One hole at infinite repulsion on a graph of six sites and twelve bonds

Five electrons, at most one to a site, move with the hopping T for each spin, whose one-particle matrix is also called T. For this Hamiltonian H, enclose the lowest eigenvalue E₀, and compare it with the fully polarized states, for
  (a) T = (c₁†c₂ + c₁†c₃ + c₁†c₄ + c₂†c₃ + c₂†c₄ + c₂†c₅ + c₂†c₆ + c₃†c₄ + c₃†c₅ + c₃†c₆ + c₄†c₅ + c₄†c₆ + h.c.)
  (b) T = (3c₁†c₂ + 2c₁†c₃ + 3c₁†c₄ + 2c₂†c₃ + 2c₂†c₄ + 2c₂†c₅ + 3c₂†c₆ + 2c₃†c₄ + 3c₃†c₅ + 2c₃†c₆ + 2c₄†c₅ + 3c₄†c₆ + h.c.)
  (c) T = (2c₁†c₂ + c₁†c₃ + 3c₁†c₄ + 2c₂†c₃ + 2c₂†c₄ + 2c₂†c₅ + 2c₂†c₆ + 2c₃†c₄ + c₃†c₅ + c₃†c₆ + 3c₄†c₅ + 3c₄†c₆ + h.c.)
  (d) T = (2c₁†c₂ + 2c₁†c₃ + 2c₁†c₄ + c₂†c₃ + c₂†c₄ + 2c₂†c₅ + 2c₂†c₆ + c₃†c₄ + 2c₃†c₅ + 2c₃†c₆ + 2c₄†c₅ + 2c₄†c₆ + h.c.)

Bounds are rounded outwards (lower ones down, upper ones up). Percentages come from the rounded numbers as printed.

(a) Split a state by the hole's site. Each hop maps one part unitarily onto another, so by Cauchy–Schwarz the energy is at least that of one particle whose amplitudes are the parts' norms, with every hopping negative (Nagaoka). For a positive vector, the least ratio of image to vector bounds that matrix from below. The negative hoppings map (13, 18, 18, 18, 13, 13) to (−54, −75, −75, −75, −54, −54), so E₀ ≥ −25/6 ≥ −4.1667.

Among polarized electrons the hole moves with −T. Here −T already has only negative hoppings, so a polarized state is a ground state. The amplitudes (3, 4, 4, 4, 3, 3) go to (−12, −17, −17, −17, −12, −12), and ⟨H⟩ = −312/75 = −4.16.

Hence −4.1667 ≤ E₀ ≤ −4.16, a gap of 0.16% of the trial energy's depth below the spectrum's mean (at 0). Numerically (uncertified) E₀ ≈ −4.16228, so the lower bound has 66% of the slack.

(b) The negative hoppings map (11, 14, 13, 14, 10, 11) to (−110, −140, −130, −140, −95, −110), so E₀ ≥ −10.

Here −T already has only negative hoppings, so a polarized state is a ground state. The amplitudes (7, 9, 8, 9, 6, 7) go to (−70, −88, −82, −88, −60, −70), and ⟨H⟩ = −3580/360 = −179/18 ≤ −9.9444.

Hence −10 ≤ E₀ ≤ −9.9444, a gap of 0.56% of the trial energy's depth below the spectrum's mean (at 0). Numerically E₀ ≈ −9.9470, so the lower bound has 95% of the slack.

(c) The negative hoppings map (15, 20, 16, 24, 15, 15) to (−128, −170, −133, −207, −128, −128), so E₀ ≥ −69/8 = −8.625.

Here −T already has only negative hoppings, so a polarized state is a ground state. The amplitudes (3, 4, 3, 5, 3, 3) go to (−26, −34, −27, −41, −26, −26), and ⟨H⟩ = −656/77 ≤ −8.5194.

Hence −8.625 ≤ E₀ ≤ −8.5194, a gap of 1.2% of the trial energy's depth below the spectrum's mean (at 0). Numerically E₀ ≈ −8.5253, so the lower bound has 94% of the slack.

(d) The negative hoppings map (11, 13, 13, 13, 11, 11) to (−78, −92, −92, −92, −78, −78), so E₀ ≥ −78/11 ≥ −7.0910.

Here −T already has only negative hoppings, so a polarized state is a ground state. The amplitudes (5, 6, 6, 6, 5, 5) go to (−36, −42, −42, −42, −36, −36), and ⟨H⟩ = −1296/183 = −432/61 ≤ −7.0819.

Hence −7.0910 ≤ E₀ ≤ −7.0819, a gap of 0.13% of the trial energy's depth below the spectrum's mean (at 0). Numerically E₀ ≈ −7.08276, so the lower bound has 91% of the slack.